Bottom of the lowest band, from local energies, in a monoclinic lattice with space group P2/c

A particle in the infinite continuum has H = −∇² + V, where

V = −2 C₁ − 1.5 C₂ − 2 C₃
C₁ = cos x
C₂ = cos y
C₃ = sin y sin z

The coordinates are the phases bᵢ·r of the cell's reciprocal basis, so ∇² = ∂x² + 0.5∂x∂z + 1.25∂y² + 1.5∂z², with energies in units of ħ²b₁²/2m. Reciprocal vectors G = (h, j, l) have integer entries, and |G|² = h² + 0.5hl + 1.25j² + 1.5l². Bound the least energy E₀, which is measured from V's mean.

Bounds are rounded outwards (lower ones down, upper ones up). Percentages come from the printed numbers.

Term by term V ≥ −(2×1 + 1.5×1 + 2×1) = −5.5, and subdividing the cell proves V ≥ v = −4.51. To improve on E₀ ≥ −4.51, write H = (∇ + ∇S)†·(∇ + ∇S) + ε, with S real and periodic. Here ε = V + ∇²S − |∇S|² is the local energy of exp(−S). The first term is nonnegative and annihilates exp(−S), so min ε ≤ E₀ ≤ max ε (Barta).

Build S from C₁, C₂ and C₃. Each symmetrized wave C below has −∇²C = tC, so its coefficient in ∇Cᵢ·∇Cⱼ is that in CᵢCⱼ times (tᵢ + tⱼ − t)/2.

wave | t | size at most
C₁ | 1 | 1
C₂ | 1.25 | 1
C₃ | 2.75 | 1
C₄ = cos x cos y | 2.25 | 1
C₅ = sin(x − z) sin y | 3.25 | 1
C₆ = cos 2x | 4 | 1
C₇ = sin(x + z) sin y | 4.25 | 1
C₈ = cos 2y | 5 | 1
C₉ = cos 2z | 6 | 1
C₁₀ = sin 2y sin z | 6.5 | 1
C₁₁ = cos 2y cos 2z | 11 | 1

C₁² = 1/2 + (1/2) C₆, so |∇C₁|² = 1/2 − (1/2) C₆
C₁C₂ = C₄, so ∇C₁·∇C₂ = 0
C₁C₃ = −(1/2) C₅ + (1/2) C₇, so ∇C₁·∇C₃ = −(1/8) C₅ − (1/8) C₇
C₂² = 1/2 + (1/2) C₈, so |∇C₂|² = 5/8 − (5/8) C₈
C₂C₃ = (1/2) C₁₀, so ∇C₂·∇C₃ = −(5/8) C₁₀
C₃² = 1/4 − (1/4) C₈ − (1/4) C₉ + (1/4) C₁₁, so |∇C₃|² = 11/16 − (1/16) C₈ + (1/16) C₉ − (11/16) C₁₁

For S = s₁C₁ + s₂C₂ + s₃C₃, ε has mean −0.5 s₁² − 0.625 s₂² − 0.6875 s₃², and its terms include C₁ times −2 − s₁, C₂ times −1.5 − 1.25 s₂ and C₃ times −2 − 2.75 s₃.

The coefficients −2, −1.2 and −8/11 would make ∇²S cancel V. Tuned for a term-by-term estimate, S = −0.32 C₁ − 0.14 C₂ − 0.72 C₃ gives
ε = −0.41985 − 1.68 C₁ − 1.325 C₂ − 0.02 C₃ + 0.0576 C₅ + 0.0512 C₆ + 0.0576 C₇ + 0.04465 C₈ − 0.0324 C₉ + 0.126 C₁₀ + 0.3564 C₁₁.
The waves add up to at most 3.751 in size, so E₀ ≥ −4.18.

Tuned for the true minimum, S = −0.82 C₁ − 0.53 C₂ − 0.49 C₃ gives
ε = −0.67683125 − 1.18 C₁ − 0.8375 C₂ − 0.6525 C₃ + 0.10045 C₅ + 0.3362 C₆ + 0.10045 C₇ + 0.19056875 C₈ − 0.01500625 C₉ + 0.324625 C₁₀ + 0.16506875 C₁₁.
At (0, 0, π/2), ε ≈ −2.32, and subdivision proves −2.34 ≤ ε ≤ 2.3 everywhere.

Since min ε is concave in S, it can be maximized numerically, and then proved by subdivision. The listed waves join S in order of their terms' sizes in the last ε above. The shortfall is measured from the upper end of −1.9400 ≤ E₀ ≤ −1.9399, which Ritz's method and a Schur complement give in 536 fully symmetric functions (the ground state is positive, so it has that symmetry).

waves in S | rounded coefficients of C₁, C₂, C₃ | E₀ ≥ | relative shortfall | time
C₁, C₂ and C₃ | −0.82, −0.53, −0.49 | −2.334 | 20% | 54 ms
+ C₆, C₁₀ | −1.1, −0.56, −0.50 | −2.260 | 17% | 0.1 s
+ C₅, C₈, C₁₁ | −1.1, −0.75, −0.56 | −2.069 | 6.7% | 0.4 s
+ C₄, C₇, C₉ | −1.1, −0.74, −0.58 | −2.040 | 5.2% | 1.1 s
+ 11 more from the previous row's ε | −1.2, −0.81, −0.62 | −1.977 | 1.9% | 0.8 s
+ 22 more from the previous row's ε | −1.3, −0.86, −0.64 | −1.955 | 0.78% | 1.6 s

Add one wave to C₁, C₂ and C₃ and optimize again, for six of the eight others. C₅ with a rounded coefficient of 0.037 gives E₀ ≥ −2.270 (removing 16% of the shortfall), C₆ with 0.063 gives −2.262 (18%), C₇ with 0.030 gives −2.270 (16%), C₈ with 0.022 gives −2.305 (7.4%) and C₁₁ with 0.013 gives −2.271 (16%). C₁₀ removes little or nothing.

Second-order perturbation theory gives −2²×(1/2)/1 − 1.5²×(1/2)/1.25 − 2²×(1/4)/2.75 ≈ −3.264, which is provably too low, by about 68% of |E₀|.